Counting the levels of ON¹⁴⁺ under −2.88 at R = 5

An electron in ℝ³ has H = −½Δ − 8/r_A − 7/r_B in atomic units, with A and B fixed 5 apart. How many states, not counting spin, lie below E = −2.88?

Intervals for energies are rounded outwards (lower ends down, upper ends up). The percentage comes from the printed numbers.

The united atom, of charge 15, has n < 25/4 there, or 1 + 4 + 9 + 16 + 25 + 36 = 91 states. The classical phase space holds 53.4. None of this is a proof.

With ξ = (r_A+r_B)/5, η = (r_B−r_A)/5 and axial angular momentum ±m, 2r_Ar_B(H + 2.88) splits into
X = −∂(ξ²−1)∂ + m²/(ξ²−1) + 36(ξ²−1) − 75ξ and Y = −∂(1−η²)∂ + m²/(1−η²) + 36(1−η²) − 5η.
Its positive prefactor keeps the number of negative directions, so each pair of eigenvalues with αᵢ + βⱼ < 0 is one level under −2.88, whose united-atom name has l = j+m and n = i+l+1. On Laguerre and Legendre series X and Y are diagonal plus squares. Dropping all squares gives αᵢ ≥ 12(2i+m+1) − m²/4 − 107.8125 and βⱼ ≥ l(l+1) − 5. Keeping the squares among the first N and L coefficients raises these floors, and setting the other coefficients to zero gives ceilings. That brackets the number of levels at each m:
N | L | m=0 | m=1 | m=2 | m=3 | m≥4 | states | time
0 | 0 | 0–33 | 0–23 | 0–15 | 0–10 | 0–8 | 0–145 | 1 ms
2 | 3 | 6–29 | 6–21 | 4–13 | 2–6 | 0–2 | 30–113 | 7 ms
3 | 5 | 13–27 | 10–15 | 5–8 | 2–3 | 0 | 47–79 | 8 ms
4 | 7 | 17–22 | 11 | 6 | 2 | 0 | 55–60 | 10 ms
5 | 9 | 18–19 | 11 | 6 | 2 | 0 | 56–57 | 10 ms
6 | 12 | 18 | 11 | 6 | 2 | 0 | 56 | 20 ms

Here are the eigenvalues, each certified to a unit in its last place, and the last β with which each α has a negative sum. All of them grow with m, so the first empty m ends the list.
m = 0: α = −70.1, −54.5, −33.6, −8.7, 19.4, …; β = 6.4, 15.5, 26.6, 33.0, 40.5, 49.4, 61.0, 74.7, …. −70.1 pairs up to 61.0 (1sσ to 7iσ); −54.5 pairs up to 49.4 (2sσ to 7hσ); −33.6 pairs up to 33.0 (3sσ to 6fσ); −8.7 pairs up to 6.4 (4sσ).
m = 1: α = −64.0, −45.2, −22.1, 4.5, …; β = 17.7, 25.7, 34.7, 40.7, 49.9, 61.3, 75.0, …. −64.0 pairs up to 61.3 (2pπ to 7iπ); −45.2 pairs up to 40.7 (3pπ to 6gπ); −22.1 pairs up to 17.7 (4pπ).
m = 2: α = −57.3, −35.9, −10.8, …; β = 29.0, 35.6, 42.9, 51.1, 62.3, …. −57.3 pairs up to 51.1 (3dδ to 6hδ); −35.9 pairs up to 35.6 (4dδ, 5fδ).
m = 3: α = −50.1, −26.4, …; β = 40.0, 45.5, 53.5, …. −50.1 pairs up to 45.5 (4fφ, 5gφ).
m = 4: α = −42.6, …; β = 50.8, …. No sum is negative.
That makes exactly 18 + 2×(11 + 6 + 2) = 56 states.

The last level in is 5fδ, in [−2.892, −2.891], and the first out is 6hφ, in [−2.737, −2.736]. Phase space was 4.6% too low.

At R = 2.5, X's last terms become 9(ξ²−1) − 37.5ξ, and Y's 9(1−η²) − 2.5η.
m = 0: α = −43.0, −35.0, −25.2, −11.9, 4.2, …; β = 2.9, 6.8, 11.1, 16.7, 24.6, 34.6, 46.6, …. −43.0 pairs up to 34.6 (1sσ to 6hσ); −35.0 pairs up to 34.6 (2sσ to 7hσ); −25.2 pairs up to 24.6 (3sσ to 7gσ); −11.9 pairs up to 11.1 (4sσ to 6dσ).
m = 1: α = −42.2, −31.8, −19.6, −4.6, …; β = 8.0, 11.4, 17.0, 24.8, 34.7, 46.7, …. −42.2 pairs up to 34.7 (2pπ to 6hπ); −31.8 pairs up to 24.8 (3pπ to 6gπ); −19.6 pairs up to 17.0 (4pπ to 6fπ).
m = 2: α = −40.6, −28.3, −14.1, 2.3, …; β = 13.3, 17.9, 25.4, 35.1, 47.0, …. −40.6 pairs up to 35.1 (3dδ to 6hδ); −28.3 pairs up to 25.4 (4dδ to 6gδ); −14.1 pairs up to 13.3 (5dδ).
m = 3: α = −38.6, −24.5, −8.7, …; β = 19.8, 26.4, 35.8, 47.5, …. −38.6 pairs up to 35.8 (4fφ to 6hφ); −24.5 pairs up to 19.8 (5fφ).
m = 4: α = −36.2, −20.6, …; β = 28.1, 36.8, …. −36.2 pairs up to 28.1 (5gγ).
m = 5: α = −33.5, …; β = 38.2, …. No sum is negative.
That makes exactly 20 + 2×(12 + 8 + 4 + 1) = 70 states. From R = 5, the list gains 5gγ, 5fφ, 5dδ, 5dπ, 5pσ, 6hφ, 6gδ, 6fπ, 6dσ and 7gσ but loses 7iπ and 7iσ.

At R = 10, X's last terms become 144(ξ²−1) − 150ξ, and Y's 144(1−η²) − 10η.
m = 0: α = −132.0, −92.7, −48.6, −0.3, …; β = 13.4, 32.5, 58.0, 75.2, 97.6, 112.3, 130.4, 141.2, …. −132.0 pairs up to 130.4 (1sσ to 7iσ); −92.7 pairs up to 75.2 (2sσ to 5fσ); −48.6 pairs up to 32.5 (3sσ, 4pσ).
m = 1: α = −113.6, −71.7, −25.5, …; β = 36.8, 55.0, 79.1, 95.1, 115.7, …. −113.6 pairs up to 95.1 (2pπ to 5gπ); −71.7 pairs up to 55.0 (3pπ, 4dπ).
m = 2: α = −94.9, −50.7, …; β = 60.1, 77.4, 99.9, …. −94.9 pairs up to 77.4 (3dδ, 4fδ).
m = 3: α = −76.0, …; β = 83.4, …. No sum is negative.
That makes exactly 13 + 2×(6 + 2) = 29 states. From R = 5, the list loses 16 levels.